Ground-state bootstrap of a soft mode with two components

On the whole of ℝ², with ħ = 1, H = ½(p_x² + p_y²) + V and
  V = 2(x² + y²) + 0.5(x² + y²)² − 0.25x²y² − (x + y) − 2xy.
Bound the ground energy E₀ on both sides.

Bounds, including derived ones, are rounded outwards (lower ones down, upper ones up). Widths and growth factors come from the printed numbers, and keep two significant digits.

Expanded, V = 0.5x⁴ + 0.75x²y² + 0.5y⁴ + 2x² − 2xy + 2y² − x − y. The ground state is invariant under (x, y) → (y, x). The partial derivatives of V are
  V_x = 2x³ + 1.5xy² + 4x − 2y − 1
  V_y = 1.5x²y + 2y³ − 2x + 4y − 1
Stationarity, ⟨[H, O]⟩ = 0, gives
  O = xp_x: ⟨p_x²⟩ = 2⟨x⁴⟩ + 1.5⟨x²y²⟩ + 4⟨x²⟩ − 2⟨xy⟩ − ⟨x⟩
  O = p_x: 2⟨x³⟩ + 1.5⟨xy²⟩ + 4⟨x⟩ − 2⟨y⟩ − 1 = 0
So E₀ = ⟨ε⟩, with ε = 1.5x⁴ + 2.25x²y² + 1.5y⁴ + 4x² − 4xy + 4y² − 1.5x − 1.5y.

Every state has ⟨O†O⟩ ≥ 0, and the ground state also has ⟨O†[H, O]⟩ ≥ 0, as O cannot lower its energy. For O = ∂_x + W, with a polynomial W, these are ⟨P⟩ ≥ 0 and ⟨N⟩ ≥ 0, where
  P = xV_x + W² − W_x, N = ½V_xx − 2WV_x + 0.5|∇W|², and likewise in the other variables.

From below:
  O = ∂_x − 0.54 + 2.1x − 0.51y + 0.26x² + 0.21y²: P₁ = 2.0676x⁴ + 1.6092x²y² + 0.0441y⁴ + 1.092x³ − 0.2652x²y + 0.882xy² − 0.2142y³ + 8.1292x² − 4.142xy + 0.0333y² − 3.788x + 0.5508y − 1.8084
  O = ∂_y − 0.54 − 0.51x + 2.1y + 0.21x² + 0.26y²: P₂ = 0.0441x⁴ + 1.6092x²y² + 2.0676y⁴ − 0.2142x³ + 0.882x²y − 0.2652xy² + 1.092y³ + 0.0333x² − 4.142xy + 8.1292y² + 0.5508x − 3.788y − 1.8084
  ε − 0.5P₁ − 0.5P₂ = 0.44415x⁴ + 0.6408x²y² + 0.44415y⁴ − 0.4389x³ − 0.3084x²y − 0.3084xy² − 0.4389y³ − 0.08125x² + 0.142xy − 0.08125y² + 0.1186x + 0.1186y + 1.8084
This equals 1.77 + vᵀGv, where the positive pivots of G's Gaussian elimination show that it is a sum of squares:
  v = (y², x², y, x, 1), G = [0.44415, 0.3204, −0.21945, −0.1542, −0.11; 0.3204, 0.44415, −0.1542, −0.21945, −0.11; −0.21945, −0.1542, 0.13875, 0.071, 0.0593; −0.1542, −0.21945, 0.071, 0.13875, 0.0593; −0.11, −0.11, 0.0593, 0.0593, 0.0384], pivots ≈ 0.44, 0.21, 0.030, 0.030, 0.0045
Hence E₀ ≥ 1.77.

From above:
  O = ∂_x + 2.6x + 0.1y: N₃ = −10.4x⁴ − 0.4x³y − 7.8x²y² − 0.3xy³ − 17.8x² + 9.6xy + 1.15y² + 5.2x + 0.2y + 5.385
  O = ∂_y + 0.1x + 2.6y: N₄ = −0.3x³y − 7.8x²y² − 0.4xy³ − 10.4y⁴ + 1.15x² + 9.6xy − 17.8y² + 0.2x + 5.2y + 5.385
  −ε − 0.21N₃ − 0.21N₄ − 0.14V_x − 0.14V_y = 0.684x⁴ + 0.147x³y + 1.026x²y² + 0.147xy³ + 0.684y⁴ − 0.28x³ − 0.21x²y − 0.21xy² − 0.28y³ − 0.5035x² − 0.032xy − 0.5035y² + 0.086x + 0.086y − 1.9817
This equals −2.13 + vᵀGv:
  v = (y², xy, x², y, x, 1), G = [0.684, 0.0735, 0.48, −0.14, −0.071, −0.28; 0.0735, 0.066, 0.0735, −0.034, −0.034, −0.03; 0.48, 0.0735, 0.684, −0.071, −0.14, −0.28; −0.14, −0.034, −0.071, 0.0565, 0.014, 0.043; −0.071, −0.034, −0.14, 0.014, 0.0565, 0.043; −0.28, −0.03, −0.28, 0.043, 0.043, 0.1483], pivots ≈ 0.68, 0.058, 0.34, 0.018, 0.018, 0.0092
Hence E₀ ≤ 2.13.

Give weight 1 to x and y and weight 2 to each momentum. Both conditions, for all O up to a total weight, and stationarity, for products of two such O, form a semidefinite program in the moments. Its least and greatest ⟨H⟩ bound E₀, and its duals are checked exactly. The width between the bounds is relative to the zero-point energy, E₀ − min V ≈ 2.32.

constraints | free moments | lower | upper | width | seconds
⟨V⟩ with position moments only | 8 | −0.4354 | none | — | 0.02
weight 2, without ⟨O†[H, O]⟩ ≥ 0 | 7 | 1.800 | none | — | 0.02
weight 2 (8 operators) | 10 | 1.800 | 2.04 | 0.10 | 0.04
weight 3 (16 operators) | 20 | 1.88896 | 1.8933 | 0.0019 | 0.07
weight 4 (30 operators) | 30 | 1.8895674 | 1.889583 | 6.7×10⁻⁶ | 0.2
weight 5 (50 operators) | 48 | 1.88956862 | 1.88956863 | 4.3×10⁻⁹ | 0.6

Trial states give E₀ ≤ 1.919 (Hartree product) and E₀ ≤ 1.88956863 (44 oscillator states a variable). The bootstrap's upper bound passes the first at weight 3.

With constraints left out at weight 3, each bound's distance from the opposite end of the best interval, [1.88956862, 1.88956863], grows by the factor in brackets:

restriction | lower | upper
momenta appear in no product | 1.8867 (×4.7) | 2.02 (×35)
no O above weight 2 mixes variables | 1.8845 (×8.3) | 1.902 (×3.3)
⟨O†O⟩ only without momenta | 0.99 (×1500) | 1.970 (×22)
⟨O†[H, O]⟩ ≥ 0 only to weight 2, stationarity kept | 1.800 (×150) | 2.04 (×40)
⟨O†O⟩ only to weight 2 | 1.800 (×150) | 2.02 (×35)

The same constraints bound other means. The further columns are uncertified.

mean of | certified at weight 3 | a loose optimum at weight 2, without ⟨O†[H, O]⟩ ≥ 0 | Hartree product state
x | [0.2601, 0.2616] | 0.25 | 0.27
x² | [0.2792, 0.2806] | 0.29 | 0.28
xy | [0.0994, 0.1009] | 0.10 | 0.072
x⁴ | [0.2135, 0.2166] | 0.14 | 0.21
p_x² | [1.2129, 1.2169] | 1.13 | 1.23

The covariance of x and y is in [0.0309, 0.0333], so they are correlated. The variance of x is at least 0.21, so the dipole sum rule makes its polarizability at least 4 × 0.21² ≥ 0.176. The harmonic approximation min V + ½Σω, with min V ≈ −0.4354 and ω ≈ 1.904, 2.588, gives 1.8106, which is provably too low.